Anderson's cluster bound for the Ising model in a tilted field on the infinite simple cubic lattice

Each site is bonded to its six nearest neighbours. With Pauli matrices, H = Σ J ZᵢZⱼ − Σ h Xᵢ − Σ b Zᵢ. Enclose the ground-state energy per site, e₀, for
  (a) J = −1; h = 4; b = 1
  (b) J = −1; h = 9; b = 2

Bounds are rounded outwards (lower ones down, upper ones up). Percentages come from the rounded numbers as printed.

(a) The lattice contains a square, with bonds 1–2, 1–4, 2–3, 3–4. Let K be the same model on this cluster, with J = −3; h = 4; b = 1. Its couplings total ΣJ = −12, Σh = 16, Σb = 4, which is what H has for 4 sites, counting half of each bond at a site. The lattice's symmetries reach every site and every bond, so all copies of K add up to a multiple of H. Hence e₀ is at least K's lowest level divided by that number of sites.

No off-diagonal element is positive, so by Perron–Frobenius some ground state is nonnegative and has every symmetry. Up to the site permutations (1 2 3 4) and (1 3), the amplitudes (with their weights) are ψ₁ on ↑↑↑↑ (1), ψ₂ on ↓↑↑↑ (4), ψ₃ on ↓↓↑↑ (4), ψ₄ on ↓↑↓↑ (2), ψ₅ on ↓↓↓↑ (4), ψ₆ on ↓↓↓↓ (1). The weight w counts the configurations that share an amplitude. K is symmetric for the squared norm Σ wψ², and ⟨K⟩ = Σ wψ(Kψ)/Σ wψ². On the amplitudes, K acts as
  (Kψ)₁ = −16ψ₁ − 16ψ₂
  (Kψ)₂ = −4ψ₁ − 2ψ₂ − 8ψ₃ − 4ψ₄
  (Kψ)₃ = −8ψ₂ − 8ψ₅
  (Kψ)₄ = −8ψ₂ + 12ψ₄ − 8ψ₅
  (Kψ)₅ = −8ψ₃ − 4ψ₄ + 2ψ₅ − 4ψ₆
  (Kψ)₆ = −16ψ₅ − 8ψ₆
For any positive ψ, the lowest level is a weighted average of the entry-by-entry ratios Kψ/ψ, as the overlap of ψ with that nonnegative ground state shows. So the least ratio is a lower bound (Barta). ψ = (90, 27, 14, 9, 9, 12) gives Kψ = (−1872, −562, −288, −180, −178, −240), so e₀ ≥ (−562/27)/4 = −281/54 ≥ −5.2038.

For an upper bound, give every site the unnormalized amplitudes (7, 2) on ↑, ↓, with ⟨Z⟩ = 45/53 and ⟨X⟩ = 28/53. With 3 bonds per site, e₀ ≤ −3·(45/53)·(45/53) − 4·(28/53) − 45/53 ≤ −5.1249.

Hence −5.2038 ≤ e₀ ≤ −5.1249, a gap of 1.5% of the trial energy's depth below the spectrum's mean (at 0).

(b) The lattice contains a star with six arms, with bonds 1–2, 1–3, 1–4, 1–5, 1–6, 1–7. Let K be the same model on this cluster, with J = −6; h = 54 on site 1 and 9 elsewhere; b = 12 on site 1 and 2 elsewhere. Its couplings total ΣJ = −36, Σh = 108, Σb = 24, which is what H has for 12 sites.

Up to the site permutations (2 3 4 5 6 7) and (2 3), the amplitudes (with their weights) are ψ₁ on ↑↑↑↑↑↑↑ (1), ψ₂ on ↓↑↑↑↑↑↑ (1), ψ₃ on ↑↓↑↑↑↑↑ (6), ψ₄ on ↓↓↑↑↑↑↑ (6), ψ₅ on ↑↓↓↑↑↑↑ (15), ψ₆ on ↓↓↓↑↑↑↑ (15), ψ₇ on ↑↓↓↓↑↑↑ (20), ψ₈ on ↓↓↓↓↑↑↑ (20), ψ₉ on ↑↓↓↓↓↑↑ (15), ψ₁₀ on ↓↓↓↓↓↑↑ (15), ψ₁₁ on ↑↓↓↓↓↓↑ (6), ψ₁₂ on ↓↓↓↓↓↓↑ (6), ψ₁₃ on ↑↓↓↓↓↓↓ (1), ψ₁₄ on ↓↓↓↓↓↓↓ (1). Now
  (Kψ)₁ = −60ψ₁ − 54ψ₂ − 54ψ₃
  (Kψ)₂ = −54ψ₁ + 36ψ₂ − 54ψ₄
  (Kψ)₃ = −9ψ₁ − 44ψ₃ − 54ψ₄ − 45ψ₅
  (Kψ)₄ = −9ψ₂ − 54ψ₃ + 28ψ₄ − 45ψ₆
  (Kψ)₅ = −18ψ₃ − 28ψ₅ − 54ψ₆ − 36ψ₇
  (Kψ)₆ = −18ψ₄ − 54ψ₅ + 20ψ₆ − 36ψ₈
  (Kψ)₇ = −27ψ₅ − 12ψ₇ − 54ψ₈ − 27ψ₉
  (Kψ)₈ = −27ψ₆ − 54ψ₇ + 12ψ₈ − 27ψ₁₀
  (Kψ)₉ = −36ψ₇ + 4ψ₉ − 54ψ₁₀ − 18ψ₁₁
  (Kψ)₁₀ = −36ψ₈ − 54ψ₉ + 4ψ₁₀ − 18ψ₁₂
  (Kψ)₁₁ = −45ψ₉ + 20ψ₁₁ − 54ψ₁₂ − 9ψ₁₃
  (Kψ)₁₂ = −45ψ₁₀ − 54ψ₁₁ − 4ψ₁₂ − 9ψ₁₄
  (Kψ)₁₃ = −54ψ₁₁ + 36ψ₁₃ − 54ψ₁₄
  (Kψ)₁₄ = −54ψ₁₂ − 54ψ₁₃ − 12ψ₁₄
ψ = (87, 41, 49, 27, 29, 19, 18, 14, 12, 11, 8, 9, 6, 8) gives Kψ = (−10080, −4680, −5702, −3114, −3368, −2176, −2079, −1614, −1338, −1270, −920, −1035, −648, −906), so e₀ ≥ (−5702/49)/12 = −2851/294 ≥ −9.6973.

For an upper bound, give every site the unnormalized amplitudes (5, 3) on ↑, ↓, with ⟨Z⟩ = 8/17 and ⟨X⟩ = 15/17. With 3 bonds per site, e₀ ≤ −3·(8/17)·(8/17) − 9·(15/17) − 2·(8/17) = −2759/289 ≤ −9.5467.

Hence −9.6973 ≤ e₀ ≤ −9.5467, a gap of 1.6% of the trial energy's depth below the spectrum's mean (at 0).